Moment bounds for a linear bridge between formally t₂g¹ and t₂g⁴ ions

The cluster has eight orbitals and nine electrons, with model parameters in eV:
- ion A: orbitals xz, yz and xy at ε = 1, with xz raised by 0.5; U = 6, J = 1
- ligand L: orbitals x and y at ε = −6; U = 3, J = 0.6
- ion B: orbitals xz, yz and xy at ε = −13.5, with xz raised by 0.5; U = 6, J = 1
Each atom has Σ εᵢnᵢ + U Σ nᵢ↑nᵢ↓, plus Kanamori's (U − 5J/2)nᵢnⱼ − 2J Sᵢ·Sⱼ + J(c†ᵢ↑c†ᵢ↓cⱼ↓cⱼ↑ + h.c.) for each pair of its orbitals. The hopping −t Σσ (c†ᵢσ cⱼσ + h.c.) has t = 0.7 for A(xz)–L(x), A(yz)–L(y), B(xz)–L(x) and B(yz)–L(y).

E(S) is this finite model's lowest energy with total spin S, measured from −41.5 eV, the rounded minimum without hopping. Do high-degree operators on single atoms or bilinears between atoms give the better lower bound?

Bounds are rounded outwards (lower ones down, upper ones up). Gaps and percentages come from the printed numbers, and those marked ≤ are rounded up.

Writing n(s) for n electrons with spin s, the interacting atoms have these lowest energies at and near their fillings:
- A: 0(0) at 0; 1(1/2) at 1; 2(0) at 7; 2(1) at 5
- L: 2(0) at −9.6; 2(1) at −10.8; 3(1/2) at −12; 4(0) at −12
- B: 3(1/2) at −28.118; 3(3/2) at −31; 4(0) at −28.732; 4(1) at −30.5; 5(1/2) at −27

Without hopping, a lowest state has 1(1/2) on A, 4(0) on L and 4(1) on B, at 1 − 12 − 30.5. With it, numerical eigenvectors give E(1/2) ≤ −0.6408, E(3/2) ≤ −0.6444, E(5/2) ≤ 2.6157 and E(7/2) ≤ 10.7225. For certified lower bounds we minimize ⟨H⟩ over symmetric moments that make ⟨X†Y⟩ positive semidefinite for X and Y in one list for the whole cluster, in a state annihilated by Σnᵢ − 9 and by the total Sᶻ − S and S⁺. The list always has 1, c, c† and the bilinears within each atom.

One route adds the bilinears between atoms, which gives the D, Q and G conditions. The other makes each interacting atom's density matrix positive, and adds the spin-½ parts of its cubic operators c†cc, with adjoints, in which just one orbital, a hopping one, appears an odd number of times. For example, with A's orbitals numbered in order, the commutator of c₁↑ with that atom's energy is 1.5c₁↑ + 6n₁↓c₁↑ + 3n₂↑c₁↑ + 4n₂↓c₁↑ − S⁻₂c₁↓ + c†₁↓c₂↓c₂↑ + 3n₃↑c₁↑ + 4n₃↓c₁↑ − S⁻₃c₁↓ + c†₁↓c₃↓c₃↑. Sets that were too large or didn't converge for S = 3/2 are left out.

constraints | moments for each S | seconds | E(1/2) ≥ | E(3/2) ≥ | gap/|E(3/2)|
atomic density matrices | 383, 383 | 0.6 | −0.898 | −0.7334 | 14%
those + cubic | 947, 947 | 2.7 | −0.6811 | −0.6485 | 0.64%
DQG | 678, 678 | 1.8 | −0.6465 | −0.6464 | 0.31%
DQG + atomic density matrices | 803, 803 | 2.5 | −0.6464 | −0.6463 | 0.29%

For the quartet, which hopping takes down to −0.644 eV, the atomic route leaves 2.1 times the gap that DQG does. The trial states put the doublet 3.6 meV above the quartet, but the best bracket on E(1/2) is 5.6 meV wide, so the table doesn't prove that order. These are some uncertified optimal moments for S = 3/2, each rounded on its own, where a hop is Σσ (c†c + h.c.).

mean of | first row | with cubic | DQG | last row | trial state, symmetrized
electrons in A(xz) | 0.079 | 0.037 | 0.036 | 0.036 | 0.035
electrons in A(yz) | 0.118 | 0.046 | 0.044 | 0.044 | 0.043
electrons in A(xy) | 0.976 | 0.998 | 0.999 | 0.999 | 1.000
electrons in L(x) | 1.921 | 1.939 | 1.940 | 1.940 | 1.940
electrons in L(y) | 1.906 | 1.925 | 1.926 | 1.926 | 1.926
electrons in B(xz) | 1.000 | 1.025 | 1.025 | 1.025 | 1.024
electrons in B(yz) | 1.000 | 1.033 | 1.032 | 1.032 | 1.031
electrons in B(xy) | 2.000 | 1.997 | 1.999 | 1.999 | 2.000
spin squared on A | 0.966 | 0.830 | 0.828 | 0.828 | 0.827
spin squared on B | 2.000 | 1.929 | 1.929 | 1.929 | 1.930
hop A(xz)–L(x) | 0.616 | 0.521 | 0.514 | 0.514 | 0.514
hop A(yz)–L(y) | 0.666 | 0.571 | 0.565 | 0.564 | 0.564
hop L(x)–B(xz) | 0.387 | 0.314 | 0.314 | 0.314 | 0.310
hop L(y)–B(yz) | 0.424 | 0.350 | 0.350 | 0.351 | 0.347
spin product of A and B | 0.407 | 0.494 | 0.494 | 0.494 | 0.494

Scaling every hopping changes the comparison as follows.

S | factor | E(S) ≤ | with cubic | gap | DQG | gap
1/2 | 0.25 | −0.042788 | −0.04345 | 1.5% | −0.042856 | 0.16%
1/2 | 0.5 | −0.16865 | −0.1731 | 2.6% | −0.16935 | 0.42%
1/2 | 2 | −2.2273 | −2.510 | 13% | −2.2563 | 1.3%
1/2 | 4 | −6.9396 | −7.828 | 13% | −7.0321 | 1.3%
3/2 | 0.25 | −0.042806 | −0.042826 | ≤0.05% | −0.042823 | ≤0.04%
3/2 | 0.5 | −0.16893 | −0.16923 | 0.18% | −0.16915 | 0.13%
3/2 | 2 | −2.2608 | −2.2969 | 1.6% | −2.2699 | 0.40%
3/2 | 4 | −7.0140 | −7.159 | 2.1% | −7.0348 | 0.30%